Consistent marginals for the spin-1 Heisenberg comb with a field along x

Each cell n ∈ ℤ has spins aₙ and bₙ of length 1 (ħ = 1), and

H = Σₙ [aₙ·aₙ₊₁ + aₙ·bₙ − 1.5 (aˣₙ + bˣₙ)].

Bound the ground-state energy per cell, e, by requiring a cluster's density matrix to look translation invariant.

Gaps and percentages come from the printed, rounded numbers, unless stated otherwise.

On the consecutive sites a₁, b₁, a₂, b₂, a₃ (written a₁…a₃), sharing each term equally among its copies gives

K = (1/2) (a₁·a₂ + a₂·a₃ + a₁·b₁ + a₂·b₂) − (1/2) (aˣ₁ + aˣ₂ + aˣ₃) − (3/4) (bˣ₁ + bˣ₂),

whose translates add up to H. The lowest of the 243 levels of K is −3.7792. So e ≥ −3.780 (bounds are verified and rounded outwards). Averaged over translations, the true state has the same reduced density matrix (marginal) on a₁b₁a₂ and a₂b₂a₃, and minimizing ⟨K⟩ under that condition raises the bound to −3.383. To see what matters, each row below requires one more operator to have the same mean on all its copies in the cluster. Each was picked for its gain and simplicity, from up to 13 tried at that step.

operator | copies' means in the previous optimal density matrix | e ≥ | part of the full gain so far | lost if only this row is dropped (from unrounded values)
aˣₙ | 0.24, −0.45, 0.79 | −3.477 | 76% | 19%
(aˣₙ)²bˣₙ | 0.27, 0.49 | −3.439 | 86% | under 0.1%
(aˣₙ)² | 0.574, 0.552, 0.494 | −3.434 | 87% | 2%
bˣₙaˣₙ₊₁ | 0.107, 0.032 | −3.426 | 89% | 4%
aˣₙaˣₙ₊₁ | −0.219, −0.290 | −3.419 | 91% | 1%
aₙ·bₙ | −0.901, −0.834 | −3.414 | 92% | 2%
bˣₙ | 0.758, 0.721 | −3.408 | 94% | 1%

The multipliers of these conditions add terms that cancel between translates. Rounded, they give the certificate

K′ = 0.5 a₁·a₂ + 0.5 a₂·a₃ + 0.25 a₁·b₁ + 0.75 a₂·b₂ − 0.35 aˣ₁ − 1.35 aˣ₂ + 0.2 aˣ₃ − 0.4 bˣ₁ − 1.1 bˣ₂ − 0.05 (aˣ₁)²bˣ₁ + 0.05 (aˣ₂)²bˣ₂ − 0.05 (aˣ₁)² + 0.2 (aˣ₂)² − 0.15 (aˣ₃)² + 0.35 bˣ₁aˣ₂ − 0.35 bˣ₂aˣ₃ + 0.15 aˣ₁aˣ₂ − 0.15 aˣ₂aˣ₃.

The lowest of the 243 levels of K′ is −3.4170. So e ≥ −3.417. The last row's −3.408 uses the multipliers before rounding, and the full −3.383 uses all the conditions, in separate certificates.

Matrix-product states of bond dimension χ give e ≤ −3.231 (χ = 2), −3.276 (χ = 4), −3.287 (χ = 8), −3.288 (χ = 16) and −3.289 (χ = 32). The best product state found has −2.853, so the correlation energy is about 0.436. The table's three lower bounds impose no condition, equal means for the terms of H, and equal marginals. The gap from the third to −3.289 is given relative to the correlation energy.

best cluster tried of each length | states | no condition | terms of H | marginals | gap | time
a₁b₁a₂ | 27 | −4.360 | −3.857 | −3.844 | 127% | 0.4 s
a₁…b₂ | 81 | −3.750 | −3.750 | −3.750 | 106% | 0.07 s
a₁…a₃ | 243 | −3.780 | −3.439 | −3.383 | 22% | 1 s

Hence −3.383 ≤ e ≤ −3.289. The lower bound comes from the marginals on a₁…a₃, by a separate certificate that is not printed. On a₁…a₃, operators outside H close 37% of the gap left at −3.439.

uncertified mean | optimum on 5 spins | trial state
aₙ·aₙ₊₁ | −1.303 | −1.216
aₙ·bₙ | −0.797 | −0.806
aˣₙ | 0.088 | 0.088
bˣₙ | 0.768 | 0.756
(aˣₙ)²bˣₙ | 0.396 | 0.404
(aˣₙ)² | 0.553 | 0.567
bˣₙaˣₙ₊₁ | 0.069 | 0.077
aˣₙaˣₙ₊₁ | −0.241 | −0.236

The optimum has entropy 1.37 bits on a₁…a₃ but 1.89 on a₁b₁a₂, a drop that no translation-invariant state can have.

With coefficient g on O = aˣₙ + bˣₙ, equal marginals within a₁…a₃ and freshly optimized trial states with χ ≤ 16 give:

g | e ≥ | e ≤ | product state | gap | ⟨O⟩ at the optimum | in the trial state
−0.375 | −2.750 | −2.647 | −2.068 | 18% | 0.130 | 0.222
−0.75 | −2.878 | −2.781 | −2.253 | 18% | 0.498 | 0.484
−1.5 | −3.383 | −3.288 | −2.853 | 22% | 0.856 | 0.845
−2.25 | −4.126 | −4.017 | −3.666 | 31% | 1.105 | 1.084
−3 | −5.041 | −4.907 | −4.648 | 52% | 1.302 | 1.287